Extended Bose–Hubbard model on the plane of coupled ladders at fixed chemical potential: moment bootstrap

Each site of the infinite plane of coupled ladders (a square lattice whose horizontal bonds are, column by column, rungs and links) holds any number of bosons, n = b†b. A site has 2 leg bonds, 1 rung bond and 1 link bond.
H = −Σ_leg (b_i†b_j + h.c.) − ½ Σ_rung (b_i†b_j + h.c.) − ¼ Σ_link (b_i†b_j + h.c.) + (3/2) Σ_leg n_i n_j + ¾ Σ_rung n_i n_j + (3/8) Σ_link n_i n_j + (5/2) Σ n_i(n_i − 1) − (3/2) Σ n_i.
Bound e, the lowest energy per site over all particle numbers.

Bounds and proved ranges are rounded outwards (lower ends down, upper ends up). Gaps come from the rounded bounds.

For a first lower bound, dropping (b_i − b_j)†(b_i − b_j) ≥ 0 and n_i n_j ≥ 0 from every bond leaves (5/2)n(n − 1) − (17/4)n on each site. For n = 0, 1, 2, … this convex function starts 0, −17/4, −7/2, 9/4, so e ≥ −17/4.

Trial states give the upper bounds −1.280 from a mean-field product with ⟨n⟩ = 0.59 and |⟨b⟩| = 0.72; −1.402 from a product of clusters of 4 sites.

The bootstrap works with the moments of a large periodic lattice's ground state, which stays a ground state when averaged over the space group, complex conjugation and the global phase. Let 1 be a neighbour of site 0 across a leg bond, 2 be a neighbour across a rung bond and 3 be a neighbour across a link bond, and average over the choices. Then
e = −(3/2)⟨n⟩ + (5/2)⟨b†²b²⟩ − 2⟨b₀†b₁⟩ − ½⟨b₀†b₂⟩ − ¼⟨b₀†b₃⟩ + (3/2)⟨n₀n₁⟩ + (3/8)⟨n₀n₂⟩ + (3/16)⟨n₀n₃⟩.
Minimizing this under constraints that the ground state obeys gives a lower bound. For any operators O, the matrix ⟨O†O′⟩ is positive (positivity), and ⟨[H, O]⟩ = 0 (stationarity). As no O can lower the energy, the matrix G(O, O′) = ½⟨O†[H, O′] + O′†[H, O]⟩ is positive too (stability). For example,
G(b, b) = (3/2)⟨n⟩ − 5⟨b†²b²⟩ + 2⟨b₀†b₁⟩ + ½⟨b₀†b₂⟩ + ¼⟨b₀†b₃⟩ − 3⟨n₀n₁⟩ − ¾⟨n₀n₂⟩ − (3/8)⟨n₀n₃⟩
G(b†, b†) = −3/2 + (101/8)⟨n⟩ + 5⟨b†²b²⟩ − 2⟨b₀†b₁⟩ − ½⟨b₀†b₂⟩ − ¼⟨b₀†b₃⟩ + 3⟨n₀n₁⟩ + ¾⟨n₀n₂⟩ + (3/8)⟨n₀n₃⟩
G(n, n) = 2⟨b₀†b₁⟩ + ½⟨b₀†b₂⟩ + ¼⟨b₀†b₃⟩
G(b², b²) = −2⟨b†²b²⟩ − 10⟨b†³b³⟩ + 4⟨b₀†²b₀b₁⟩ + ⟨b₀†²b₀b₂⟩ + ½⟨b₀†²b₀b₃⟩ − 6⟨b₀†²b₁†b₀²b₁⟩ − (3/2)⟨b₀†²b₂†b₀²b₂⟩ − ¾⟨b₀†²b₃†b₀²b₃⟩
G(b†b², b†b²) = −(7/2)⟨b†²b²⟩ − (27/2)⟨b†³b³⟩ − 5⟨b†⁴b⁴⟩ + 4⟨b₀†²b₀b₁⟩ + ⟨b₀†²b₀b₂⟩ + ½⟨b₀†²b₀b₃⟩ − 3⟨b₀†²b₁†b₀²b₁⟩ − ¾⟨b₀†²b₂†b₀²b₂⟩ − (3/8)⟨b₀†²b₃†b₀²b₃⟩ + 2⟨b₀†³b₀²b₁⟩ + ½⟨b₀†³b₀²b₂⟩ + ¼⟨b₀†³b₀²b₃⟩ − 3⟨b₀†³b₁†b₀³b₁⟩ − ¾⟨b₀†³b₂†b₀³b₂⟩ − (3/8)⟨b₀†³b₃†b₀³b₃⟩
G(b†², b†²) = 4 + (169/2)⟨n⟩ + 62⟨b†²b²⟩ + 10⟨b†³b³⟩ − 8⟨b₀†b₁⟩ − 2⟨b₀†b₂⟩ − ⟨b₀†b₃⟩ + 24⟨n₀n₁⟩ + 6⟨n₀n₂⟩ + 3⟨n₀n₃⟩ − 4⟨b₀†²b₀b₁⟩ − ⟨b₀†²b₀b₂⟩ − ½⟨b₀†²b₀b₃⟩ + 6⟨b₀†²b₁†b₀²b₁⟩ + (3/2)⟨b₀†²b₂†b₀²b₂⟩ + ¾⟨b₀†²b₃†b₀²b₃⟩
G(b, b†b²) = −(7/2)⟨b†²b²⟩ − 5⟨b†³b³⟩ + 2⟨b₀†²b₀b₁⟩ + ½⟨b₀†²b₀b₂⟩ + ¼⟨b₀†²b₀b₃⟩ − 3⟨b₀†²b₁†b₀²b₁⟩ − ¾⟨b₀†²b₂†b₀²b₂⟩ − (3/8)⟨b₀†²b₃†b₀²b₃⟩

The first rung is positivity for the operators 1, b₀², b₀³, and b, b† and n on site 0 and its 4 neighbours. Later rungs add stationarity and stability, which grow with the moments in use, and these groups of operators with their adjoints (not counting any that the first rung has):
hops (8 operators): b_i†b_j, n_j on bonds at site 0
far (40 operators): b within three steps
two-step (28 operators): b_i†b_k for two-step paths that contain site 0
cubics (42 operators): b_i, n_i b_i, n_i b_j, b_i†b_j² on the hops' bonds
pairs (17 operators): b_i², b_i b_j there
quartics (25 operators): b_i†²b_i², b_i†²b_i b_j, n_i n_j there
integers: ⟨O†(n₀ − m)(n₀ − m − 1)O′⟩ is positive, for m = 0…3 and O of degree 2 or less
Each dual certificate is checked in interval arithmetic. Its residual is controlled by a priori bounds ⟨b†ᵏbᵏ⟩ ≤ 1.9, 1.6, 1.3, 1.4, … for k = 1, 2, …, which follow from G(bᵏ, bᵏ) ≥ 0.

Each row keeps the earlier constraints. Where there was a choice, the first column shows the gap that each candidate would leave, and the best was taken. Gaps to −1.402 are relative to the size of the best trial state's hopping energy, which is 1.44.
gap if added | added | moments | largest matrix | e ≥ | gap | seconds (other candidates excluded)
– | first rung | 17 | 6 | −2.416 | 70% | 0.03
– | stationarity and stability | 53 | 6 | −2.416 | 70% | 0.03
hops 26%, far 70%, two-step 40%, cubics 25%, pairs 70%, quartics 70%, integers 70% | cubics | 162 | 26 | −1.766 | 25% | 0.1
hops 20%, far 22%, two-step 24%, pairs 23%, quartics 24%, integers 25% | hops | 289 | 26 | −1.693 | 20% | 0.2
far 19%, two-step 17%, pairs 19%, quartics 18%, integers 20% | two-step | 350 | 42 | −1.650 | 17% | 0.2
far 15%, pairs 16%, quartics 13%, integers 16% | quartics | 1524 | 67 | −1.592 | 13% | 5
far 12%, pairs 13%, integers 13% | far | 3097 | 67 | −1.572 | 12% | 26
pairs 12%, integers 12% | integers | 3122 | 67 | −1.568 | 12% | 29
– | pairs | 3122 | 67 | −1.566 | 11% | 30
The last rung has 230 stationarity equations. Its gap is 16% without stability, 16% without hops, 14% without quartics, 14% without two-step, 13% without cubics, 13% without far, 12% without stationarity, 12% without integers and 12% without pairs.

Some optimal moments of the first and last rungs follow. They are uncertified, and quantities at an optimum use their unrounded values. Extremizing a moment on the last rung, with the energy held below the best trial state's, proves a range for it. A dash marks a first-rung moment that isn't in e, or a range that wasn't calculated.
moment | first rung | last rung | proved range
⟨n⟩ | 0.77 | 0.63 | 0.48 to 0.75
⟨b†²b²⟩ | 0.00 | 0.12 | 0.02 to 0.21
⟨b₀†b₁⟩ | 0.77 | 0.57 | 0.35 to 0.66
⟨b₀†b₂⟩ | 0.765 | 0.513 | –
⟨b₀†b₃⟩ | 0.765 | 0.471 | –
⟨n₀n₁⟩ | 0.406 | 0.264 | –
⟨b†³b³⟩ | – | 0.008 | –
At the last optimum, G(b, b†b²)² ≤ G(b, b) G(b†b², b†b²) reads 0.130² ≤ 0.680 × 0.301. The density is strictly between 0 and 1, which excludes a Mott insulator of integer filling. In all, −1.566 ≤ e ≤ −1.402. Fitted to the last rung's moments, the operator A ≈ b₀ + 0.57n₀b₀ − 0.57 Σ_leg b_j − 0.31 Σ_rung b_j − 0.26 Σ_link b_j + 0.15n₀ Σ_leg b_j + 0.073n₀ Σ_rung b_j + 0.015n₀ Σ_link b_j + 0.37 Σ_leg n_j b_j + 0.27 Σ_rung n_j b_j − 0.056 Σ_link n_j b_j has ⟨A†A⟩ = 0.0058 before rounding, against 0.63 for its first term alone, so its square is a nearly tight constraint.

With stationarity, stability, cubics, hops and two-step added, at other chemical potentials:
coefficient of Σ n | e ≥ | trial state's e | ⟨n⟩
1 | −0.40 | −0.26 | 0.16 to 0.48
−1/4 | −0.94 | −0.73 | 0.28 to 0.64
−11/4 | −2.55 | −2.25 | 0.54 to 0.93
−4 | −3.62 | −3.29 | 0.68 to 1.08